Anisotropic Rabi model with a Stark term and a Kerr term: lowest level of a sector

A doublet (σz = ±1, σ₊ = σ₋† = |↑⟩⟨↓|) couples to an untruncated oscillator a. In units of a's quantum,
H = a†a + 0.25σz + 0.1σz a†a + 0.1a†²a² + (aσ₊ + a†σ₋) + 0.2(a†σ₊ + aσ₋).
Enclose the lowest energy E among the states that H connects to |0,↓⟩ (no quanta).

Bounds are rounded outwards (lower ones down, upper ones up). Gaps, misses and percentage errors come from the printed numbers.

aσ₊ annihilates |0,↓⟩, and a†σ₊ and a†σ₋ alternately generate |0,↓⟩, |1,↑⟩, |2,↓⟩, |3,↑⟩, |4,↓⟩, …. In this chain d(n) = ⟨n|H|n⟩ and β(n) = ⟨n−1|H|n⟩², counting sites from 0.
|2j,↓⟩: d(2j) = 2j − 0.25 − 0.1(2j) + 0.1(2j)(2j−1) = 0.4j² + 1.6j − 0.25, β(2j) = 2j.
|2j+1,↑⟩: d(2j+1) = (2j+1) + 0.25 + 0.1(2j+1) + 0.1(2j+1)(2j) = 0.4j² + 2.4j + 1.35, β(2j+1) = 0.04(2j+1).
Thus d = −0.25, 1.35, 1.75, 4.15, 4.55, 7.75, 8.15, 12.15, … and β = 0, 0.04, 2, 0.12, 4, 0.2, 6, 0.28, ….

For any weight q > 0, a link can lower the energy by at most qψ(n)² + (β/q)ψ(n−1)², by a completed square. So H ≥ diag R, with R(n) = d(n) − q(n) − β(n+1)/q(n+1) and q(0) = 0. The weights q(2j) = 2j and q(2j+1) = 0.64(2j+1) give
R(2j) = 0.4j² + 1.6j − 0.25 − 2j − 0.0625 = 0.4j² − 0.4j − 0.3125,
R(2j+1) = 0.4j² + 2.4j + 1.35 − 0.64(2j+1) − 1 = 0.4j² + 1.12j − 0.29.
So R = −0.3125, −0.29, −0.3125, 1.23, 0.4875, … and E ≥ R(0) = −0.3125.

Now keep sites 0 to 3 exact. For the tail, q(2j) = 2j and q(2j+1) = 2j+1 give
R(2j) = 0.4j² + 1.6j − 0.25 − 2j − 0.04 = 0.4j² − 0.4j − 0.29,
R(2j+1) = 0.4j² + 2.4j + 1.35 − (2j+1) − 1 = 0.4j² + 0.4j − 0.65.
Beyond site 3, R(n) ≥ R(4) = 0.51 ≥ x = −0.3097, so there the pivots of H − x, eliminated inwards by p(n) = d(n) − x − β(n+1)/p(n+1), are at least q(n). From q(4) = 4, rounding down:
p(3): 4.4597 − 4/4 → 3.4597
p(2): 2.0597 − 0.12/3.4597 → 2.025
p(1): 1.6597 − 2/2.025 → 0.672
p(0): 0.0597 − 0.04/0.672 → 0.0001
All are positive, so E ≥ −0.3097. The state ψ = (100, −30, 21, −2) has Σψ² = 11345 and Σdψ² = −2500 + 1215 + 771.75 + 16.6 = −496.65, and the links subtract 2(3000√0.04 + 630√2 + 42√0.12) ≥ 3011, so ⟨H⟩ ≤ (−496.65 − 3011)/11345 ≤ −0.3091.

The coupling lowers the level by S = d(0) − E ≈ 0.0595. Each row is a separate certificate, whose pivots keep more digits than the worked ones.
last site kept | lower (pivots) | upper (chain cut there) | gap/S | time
1 | −0.311 | −0.274 | 0.62 | 4 ms
2 | −0.3098 | −0.3082 | 0.027 | 5 ms
3 | −0.30955 | −0.30924 | 0.0052 | 3 ms
4 | −0.3094784 | −0.3094759 | 4.2e-5 | 3 ms
5 | −0.30947761 | −0.30947740 | 3.5e-6 | 4 ms
6 | −0.3094775436 | −0.3094775427 | 1.5e-8 | 4 ms

The bound −0.3125 misses by 5.1% of S, of which 77% is ⟨R⟩ − R(0) and 23% the dropped squares. Uncertified, ⟨a†a⟩ ≈ 0.156 and ⟨σz⟩ ≈ −0.843.

Second-order perturbation theory about site 0 gives −0.25 − 0.04/1.6 ≈ −0.2750, which is too high by 58% of S. Fourth order adds (0.04/1.6²)(0.04/1.6 − 2/2) ≈ −0.0152, and the sum, −0.2902, is too high by 32% of S. Without the odd links (rotating-wave approximation) the lowest level is the unpaired |0,↓⟩, at −0.25, which is too high by 100% of S.

With the couplings scaled by λ, new round weights, and the miss and S taken from each row's upper bound:
λ | bound from the least R | E | its miss/S
0.25 | −0.252000 | [−0.251625, −0.251624] | 23%
0.5 | −0.258000 | [−0.257368, −0.257367] | 8.6%
1.5 | −0.925 | [−0.725, −0.724] | 42%
2 | −2.010 | [−1.436, −1.435] | 49%
3 | −4.21 | [−3.01, −3.00] | 44%